Weighted clusters for the spin-1/2 J–Q model on a partly triangle-decorated Union Jack lattice, J = (1, 1, 1), Q = 1

Spins 1/2 sit on the infinite Union Jack lattice with an extra site joined to both ends of each bond of one kind. Its 2D cell has four sites (A, B, C1, C2), and A(1,0) is A shifted by (1,0) cells. Each cell's ten bonds form three symmetry classes:
class 1, J₁ = 1: A–A(1,0), A–A(0,1) (original bonds, making a connected net)
class 2, J₂ = 1: A–C1, A–C1(0,1), A–C2, A–C2(−1,0) (making a connected net)
class 3, J₃ = 1: A–B, A–B(−1,0), A–B(0,−1), A–B(−1,−1) (original bonds, making a connected net)
H = Σ J Sᵢ·Sⱼ − Q Σ R counts each bond once, with Q = 1 and ħ = 1. Each cell has a term R on the ring A–A(0,1)–A(1,1)–A(1,0). On a ring 1–2–3–4, R = Π₁₂Π₃₄ + Π₁₄Π₂₃, with the singlet projector Πᵢⱼ = 1/4 − Sᵢ·Sⱼ. Bound the ground-state energy per site, e.

Bounds are rounded outwards (lower ones down, upper ones up). Unless stated otherwise, gaps and percentages come from the printed numbers.

Let c₁, c₂, c₃ be the means of ⟨S·S⟩ over each class and r that of ⟨R⟩ over the rings. Then e = 0.5 c₁ + c₂ + c₃ − 0.25 r. One bond has S·S = −3/4, 1/4 at total spin 0, 1, with levels −0.75, 0.25. R lies between 0 and 3/2. Term by term, e ≥ −(5/2) × 0.75 − (1/4) × 1.5 = −2.2500.

Any state bounds e from above. These repeat a unit along the given cell vectors, perhaps with commuting or disjoint gates on top, so that interval arithmetic can evaluate them on the infinite lattice.
optimized unit | repeated by | e ≤
eight unentangled spins | (1,1) (1,−1) | −0.3862
one 16-site cluster | (2,0) (1,−2) | −0.4886
one 16-site cluster joined by two 4-site gates | (2,0) (1,−2) | −0.5074

For Anderson's cluster bound, spread one cell's total couplings, 2 for c₁, 4 for c₂, 4 for c₃ and −1 for r, over the matching terms in a cluster, to make an operator W. Averaged over its symmetry copies, ⟨W⟩ = 4e in the ground state, so e ≥ λ/4 for its lowest eigenvalue λ. The weights can be tuned, and other terms added with weights that cancel over equivalent places, since neither changes that average. These are five of 38 clusters tried with tuned weights, each the best trade-off of bound and simplicity in its size range, except IV, picked as a weaker contrast:
I, a triangle with five of its 18 neighbours: A, C1, A(0,−1), B(−1,−1), A(−1,−1), A(−1,0), B(0,−1), C2(−1,−1)
II, a triangle with seven of its 18 neighbours: A, C1, A(0,−1), B(−1,−1), A(−1,−1), A(−1,0), B(0,−1), C2(−1,−1), A(1,−1), A(1,0)
III, C1 with its two neighbours and ten further sites: C1, A, A(0,−1), B(0,−1), B(−1,−1), A(1,0), A(−1,0), A(1,−1), A(−1,−1), C2, C2(−1,0), C2(0,−1), C2(−1,−1)
IV, B with its four neighbours and eight further sites: B, A, A(1,0), A(0,1), A(1,1), C2, C1(0,1), C2(0,1), C1(1,1), B(1,0), B(−1,0), B(0,1), B(0,−1)
V, C1 with its two neighbours and twelve further sites: C1, A, A(0,−1), B(0,−1), B(−1,−1), C1(0,1), C1(0,−1), A(1,0), A(−1,0), A(1,−1), A(−1,−1), C2, C2(−1,0), C2(0,−1), C2(−1,−1)

The table has certified lower bounds on e, with the number of free weights in brackets. The gap is from a row's best bound to the best trial state's energy, relative to 0.4762, that state's depth below the infinite-temperature energy −0.03125.
cluster | sites | bonds by class | equal weights | tuned weights | added pair terms | added four-site terms | gap | seconds
I | 8 | 4+4+6 | −0.7468 | −0.6813 (11) | −0.6778 (18) | −0.6635 (116) | 33% | 0.6
II | 10 | 7+4+8 | −0.7540 | −0.6602 (17) | −0.6547 (32) | not run | 31% | 0.5
III | 13 | 7+10+8 | −0.6775 | −0.6022 (5) | −0.5970 (8) | not run | 19% | 1
IV | 13 | 4+8+12 | −0.6809 | −0.6591 (1) | −0.6583 (2) | −0.6581 (5) | 32% | 1
V | 15 | 7+12+8 | −0.6567 | −0.5870 (6) | −0.5816 (15) | not run | 16% | 13
On V, tuned weights close 47% of the gap from −0.6567 and added pair terms 3.6%.

Number the sites of V from 1 to 15. Each row's terms share its weight evenly.
for | terms | equal weight | mean in a ground state of that W | tuned weight
c₁ | 2–3 | 2/7 | −0.095 | 0.71
c₁ | 2–8, 2–9, 3–10, 3–11 | 8/7 | 0.021 | 1.47
c₁ | 8–10, 9–11 | 4/7 | −0.189 | −0.18
c₂ | 1–2, 1–3 | 2/3 | −0.220 | 1.08
c₂ | 2–6, 3–7 | 2/3 | −0.403 | 0.52
c₂ | 2–12, 2–13, 3–14, 3–15 | 4/3 | −0.147 | 1.69
c₂ | 8–12, 9–13, 10–14, 11–15 | 4/3 | −0.533 | 0.71
c₃ | 2–4, 2–5, 3–4, 3–5 | 2 | −0.191 | 2.62
c₃ | 4–8, 4–10, 5–9, 5–11 | 2 | −0.215 | 1.38
r | 3–2–8–10, 11–9–2–3 | −1 | 0.380 | −1
Equal weights let c₂ be −0.533 on 8–12 but −0.147 on the equivalent 2–12. Tuning gives these two terms the weights 0.18 and 0.42, and both means become −0.248 in a mixture of the tuned W's lowest states. For total Sᶻ = 1/2, 3/2, 5/2, 7/2, 9/2, W's lowest levels are −2.3484, −2.3484, −2.3481, −2.3468, −2.3017, and no other sector goes below the least of them. With these rounded weights, interval Cholesky factorization proves W ≥ −2.3484, so e ≥ −0.5871. The table's −0.5870 comes from a separate certificate, with the weights tuned to seven decimals.

That optimum still tells apart operators that the lattice makes equivalent. Added terms equalize the sets (a), (b) and (c) in turn, each the best of up to four tried, using five of the nine further free weights.
set | added terms | mean just before its turn | weight
(a) | S·S on 1–8, 1–9, 1–10, 1–11 | −0.097 | −0.12
(a) | S·S on 2–14, 2–15, 3–12, 3–13 | −0.046 | 0.08
(a) | S·S on 6–8, 6–9, 7–10, 7–11 | −0.016 | 0.17
(a) | S·S on 8–14, 9–15, 10–12, 11–13 | −0.145 | −0.13
(b) | S·S on 1–12, 1–13, 1–14, 1–15 | 0.159 | −0.17
(b) | S·S on 6–12, 6–13, 7–14, 7–15 | 0.217 | 0.17
(c) | S·S on 6–10, 6–11, 7–8, 7–9 | −0.171 | −0.06
(c) | S·S on 8–15, 9–14, 10–13, 11–12 | −0.085 | 0.06
The ten earlier weights are now 0.69, 1.46, −0.15, 1.11, 0.61, 1.71, 0.57, 2.48, 1.52, −1. With this rounding, W ≥ −2.3302, so e ≥ −0.5826, a gain of 0.0045. With unrounded weights, the three steps bring 53%, 31% and 16% of the gain. The table's −0.5816 comes from a separate certificate, with all 15 free weights tuned to seven decimals.

The best lower bound is the table's entry for V with added pair terms, whose certificate isn't printed. So −0.5816 ≤ e ≤ −0.5074, which is 0.1212 to 0.1954 below the unentangled state's −0.3862. Diagonalizing 20 sites with periods (2,−1) (1,2) gives an uncertified −0.5236.
uncertified mean | optimum of cluster V | best trial state | difference × coefficient in e
c₁ | −0.0670 | 0.1458 | 0.1064
c₂ | −0.2382 | −0.3057 | −0.0675
c₃ | −0.2006 | −0.2687 | −0.0681
r | 0.4369 | 0.0237 | 0.1033
The last column adds up to 0.0741, which differs from cluster V's gap of 0.0742 owing to rounding.

Retuning cluster III, without added terms, at other values of Q gives these bounds, beside its uncertified means:
Q | e ≥ | c₁ | c₂ | c₃ | r
0.25 | −0.5864 | 0.16 | −0.34 | −0.32 | 0.02
0.5 | −0.5885 | 0.15 | −0.34 | −0.32 | 0.05
0.75 | −0.5928 | 0.12 | −0.33 | −0.30 | 0.10
1.25 | −0.6361 | −0.28 | −0.14 | −0.09 | 0.86
1.5 | −0.6931 | −0.31 | −0.11 | −0.07 | 0.94
2 | −0.8144 | −0.34 | −0.09 | −0.06 | 0.99
Used as a trial state at another Q, the original ground state has energy e + (−0.25 r)(Q − 1), which can't be below that row's bound. Since e ≤ −0.5074, Q = 2 gives r ≤ (−0.8144 + 0.5074)/(−0.25) ≤ 1.228.